Magnetization steps of spins 1 on a gyroelongated triangular cupola

All 15 sites have spin s = 1. H = Σ J Sᵢ·Sⱼ over 33 bonds:
J = 1 on the path 1–2–…–12, 1–6, 1–7, 1–8, 1–13, 2–8, 2–9, 2–13, 3–9, 3–10, 3–14, 4–10, 4–11, 4–14, 5–11, 5–12, 5–15, 6–12, 6–15, 7–12, 13–14, 13–15, 14–15
Bound the lowest energy E(S) of each total spin. With M the total Sᶻ, which M are provably the ground state's in H − hM?

Bounds on E(S) are rounded outwards (lower ones down, upper ones up). Gaps, steps and percentages come from the printed numbers.

The polarized state has E(15) = 33×1 = 33. A magnon Σ uᵢS⁻ᵢ lowers this by ε if εuᵢ = Σⱼ J sⱼ(uᵢ − uⱼ). Here Σⱼ J sⱼ is 5 on {1…6} and 4 on {7…15}, which leads to ε(ε − 2)(ε − 4)²(ε − 5)(ε − 6)³(ε − 7)(ε³ − 13ε² + 49ε − 48)² = 0. The largest ε is 7. With each spin split into 2s spins 1/2, magnons are bosons whose hard cores and SᶻSᶻ repulsion (J > 0) only raise the energy, so E(15 − k) ≥ 33 − 7k, and ε is the saturation field. A mode with this ε has u = 1 on {1,3,5} and −1 on {2,4,6}, and 0 elsewhere.

For S = 12, split H − 7.6M into solvable pieces, whose minima add up to a lower bound. S(A) sums the spins on the sites A, and a ⊗ b → c gives the sizes of two spins and of their sum. M′ is a piece's own M:
  0.2 S₁·S₆ − 0.4M′ is least at 1 ⊗ 1 → 1: 0.2×(−1) − 0.4×1 = −0.6; likewise S₂·S₃ and S₄·S₅
  0.4 S₇·S₈ − 0.8M′ is least at 1 ⊗ 1 → 1: 0.4×(−1) − 0.8×1 = −1.2; likewise S₇·S₁₂, S₈·S₉, S₉·S₁₀, S₁₀·S₁₁ and S₁₁·S₁₂
  0.4 S₁·S(8,13) − 1.2M′ is least at 1 ⊗ 2 → 2: 0.4×(−1) − 1.2×2 = −2.8; likewise S₂·S(8,13), S₃·S(10,14), S₄·S(10,14), S₅·S(12,15) and S₆·S(12,15)
  0.4 S₈·S(7,9) − 1.2M′ is least at 1 ⊗ 2 → 2: 0.4×(−1) − 1.2×2 = −2.8; likewise S₁₀·S(9,11) and S₁₂·S(7,11)
  0.2 S(1,2,8)² − 1.2M′ is least at spin 2: 0.2×6 − 1.2×2 = −1.2; likewise S(3,4,10)² and S(5,6,12)²
  0.3 S(1,2,13)² − 1.8M′ is least at spin 2: 0.3×6 − 1.8×2 = −1.8; likewise S(3,4,14)² and S(5,6,15)²
  0.4 S(1,6,7)² − 2.4M′ is least at spin 2: 0.4×6 − 2.4×2 = −2.4; likewise S(2,3,9)² and S(4,5,11)²
  0.1 S(1,7,8)² − 0.6M′ is least at spin 2: 0.1×6 − 0.6×2 = −0.6; likewise S(2,8,9)², S(3,9,10)², S(4,10,11)², S(5,11,12)² and S(6,7,12)²
  0.5 S(13,14,15)² − 3.4M′ is least at spin 3: 0.5×12 − 3.4×3 = −4.2
Bonds in several pieces get their full J: 0.6 + 0.4 = 1 on 1–2, 1–13; 0.8 + 0.2 = 1 on 1–6, 1–7; 2×0.4 + 0.2 = 1 on 1–8, 7–8 (and bonds equivalent by symmetry). The pieces' fields total 2.4 + 1.8 + 2×1.2 + 0.6 + 0.4 = 7.6 on 1…6; 2.4 + 2×1.2 + 2×0.8 + 2×0.6 = 7.6 on 7, 9, 11; 4×1.2 + 2×0.8 + 2×0.6 = 7.6 on 8, 10, 12; 3.4 + 1.8 + 2×1.2 = 7.6 on 13, 14, 15. Subtract the squares' s(s+1) terms, 22.8. The sum is −3×0.6 − 6×1.2 − 6×2.8 − 3×2.8 − 3×1.2 − 3×1.8 − 3×2.4 − 6×0.6 − 4.2 − 22.8 = −81, so at M = S, E(S) ≥ −81 + 7.6S.

A moment bound minimizes ⟨H⟩ requiring only ⟨O†O⟩ ≥ 0 for spin polynomials O of a given degree, and that S² acts as S(S+1) in the moments used. From degree 2 it also uses two facts about a sector's lowest state: ⟨[H, Sᵢ·Sⱼ×Sₖ]⟩ = 0, and ⟨[O, [H, O]]⟩ ≥ 0 for O = Σ c Sᵢ·Sⱼ. At S = 12 the sizes are 22 (<0.1 s) and 996 (3 s) moments. Certified bounds on E(S), with the pieces retuned for each S:
S | multiplets | magnons ≥ | pieces ≥ | degree 1 ≥ | degree 2 ≥ | trial ≤
14 | 14 | 26.000 | 25.400 | 11.393 | 25.596 | 26.000
13 | 105 | 19.000 | 17.800 | 5.142 | 18.758 | 19.224
12 | 545 | 12.000 | 10.200 | −0.636 | 12.460 | 13.001
11 | 2170 | 5.000 | 3.095 | −5.946 | 6.680 | 7.442
10 | 6993 | −2.000 | −2.847 | −10.793 | 1.403 | 2.252
9 | 18,837 | −9.000 | −8.182 | −15.182 | −3.383 | −2.475
8 | 43,290 | −16.000 | −13.000 | −19.118 | −7.686 | −6.678
7 | 85,995 | −23.000 | −17.000 | −22.604 | −11.509 | −10.450
6 | 148,785 | −30.000 | −21.000 | −25.642 | −14.850 | −13.738
5 | 224,796 | −37.000 | −25.000 | −28.235 | −17.709 | −16.565
4 | 295,659 | −44.000 | −28.000 | −30.379 | −20.080 | −18.959
3 | 334,425 | −51.000 | −30.000 | −32.068 | −21.955 | −20.814
2 | 315,420 | −58.000 | −32.000 | −33.296 | −23.327 | −22.071
1 | 227,475 | −65.000 | −34.000 | −34.057 | −24.196 | −22.994
0 | 83,097 | −72.000 | −36.000 | −34.311 | −24.559 | −23.505

Relative to the spectrum's width, about 33 + 23.505 = 56.505, the worst gaps to the trial energies are 86% for magnons (at S = 0), 22% for pieces (at S = 0), 26% for degree 1 (at S = 14) and 2.2% for degree 2 (at S = 2).

M = S is lowest wherever its trial energy − hS is below the lower bound − hS′ of every other spin S′. That proves these steps below saturation:
  M = 13 between h = 19.224 − 12.46 = 6.764 and 26 − 19.224 = 6.776
This, at 13/15 of the full M, spans 0.17% of the saturation field. The table leaves M = 0, 1, 2, 3, 4, 5, 6, 7, 8, 9, 10, 11, 12 and 14 undecided.